Glauber dynamics of the Ising ferromagnet on the Shastry–Sutherland lattice

Every site of the Shastry–Sutherland lattice (each site has 4 axial bonds and 1 diagonal bond) has a spin + or −. A configuration's weight has a factor 5/3 per bond with equal spins. At rate 1 each site is redrawn given the rest. Bound the generator's least nonzero decay rate Δ, for all large periodic systems whose sides are multiples of 6 cells.

All bounds and ranges are rounded outwards (lower limits down, upper ones up).

Dobrushin's bound. A one-site difference between two coupled copies heals at rate 1. It spreads to a neighbour no faster than its influence, the total variation by which it changes that neighbour's law. So Δ ≥ 1 − Σ influence. Throughout, outside neighbours are treated as independent, even if shared or adjacent, which only adds cases. A site's law, as one neighbour (the partner) changes, with one row for each value of its odds:
other neighbours | odds +:− without the partner | P(+) if the partner is +, − | influence (decimals rounded up)
axial bond:
axial +++, diagonal + | 625:81 | 3125/3368, 125/152 | 0.1055
axial +++, diagonal − | 25:9 | 125/152, 5/8 | 15/76
axial ++−, diagonal − | 1:1 | 5/8, 3/8 | 1/4
axial +−−, diagonal − | 9:25 | 3/8, 27/152 | 15/76
axial −−−, diagonal − | 81:625 | 27/152, 243/3368 | 0.1055
diagonal bond:
axial ++++ | 625:81 | 3125/3368, 125/152 | 0.1055
axial +++− | 25:9 | 125/152, 5/8 | 15/76
axial ++−− | 1:1 | 5/8, 3/8 | 1/4
axial +−−− | 9:25 | 3/8, 27/152 | 15/76
axial −−−− | 81:625 | 27/152, 243/3368 | 0.1055
Here 1 − (4·1/4 + 1·1/4) is −1/4, so it fails.

Pairs. Minus the generator is a sum H of projectors hₓ = 1 − (conditional average over site x), which commute unless adjacent, so H² ≥ H + Σ{h,h′} over bonds. Also {h,h′} ≥ −c(h + h′), with c the two sites' maximal correlation given the rest. The largest distinct values:
bond | their odds without each other | joint weights | c²
axial | 1:1, 1:1 | [[5,3], [3,5]] | 16²/(8·8·8·8) = 1/16
diagonal | 1:1, 1:1 | [[5,3], [3,5]] | 16²/(8·8·8·8) = 1/16
So the largest c on each bond equals the largest influence, and this gains nothing on Dobrushin.

Clusters. A semidefinite program shares the products in H² among the bonds and the connected sets of k sites, so that each set's Σb{h,h′} + Σah is ≥ 0 for every boundary. Then Δ ≥ 1 − Σa, summed over the sets that contain a site.
k | shapes | boundary cases | Δ ≥ (each a constant) | Δ ≥ (each a depends on the neighbours) | unknowns in the latter | seconds
2 | 2 | 30 | fails (≈ −0.25) | fails (≈ −0.11) | 20 | 0.08
3 | 3 | 230 | fails (≈ −0.13) | fails (≈ −0.046) | 113 | 0.9
4 | 9 | 1610 | fails (≈ −0.11) | fails (≈ −0.022) | 377 | 28

Upper bound. Δ ≤ ⟨H²⟩/⟨H⟩ for any test function. Take Σεₓuₓ, with u = 1, −1 on +, − and ε of one sign. With dₓ = hₓuₓ, the ratio is 1 + 2Σ_bonds Re(ε*ε′)⟨dd′⟩/Σ_sites |ε|²⟨d²⟩. Each average lies between its extremes over all boundary conditions of a surrounding patch:
patch | ⟨d²⟩ | ⟨dd′⟩ axial | ⟨dd′⟩ diagonal | Δ ≤
9 sites (0.04 s) | 0.455 to 0.761 | −0.164 to −0.068 | −0.168 to −0.069 | 0.552
14 sites (0.07 s) | 0.492 to 0.728 | −0.148 to −0.077 | −0.146 to −0.079 | 0.469
20 sites (2 s) | 0.533 to 0.696 | −0.138 to −0.088 | −0.136 to −0.092 | 0.363
Per cell, the last is 1 + (−16·0.088 − 4·0.092)/(4·0.696). So Δ ≤ 0.363, and none of these lower bounds is positive.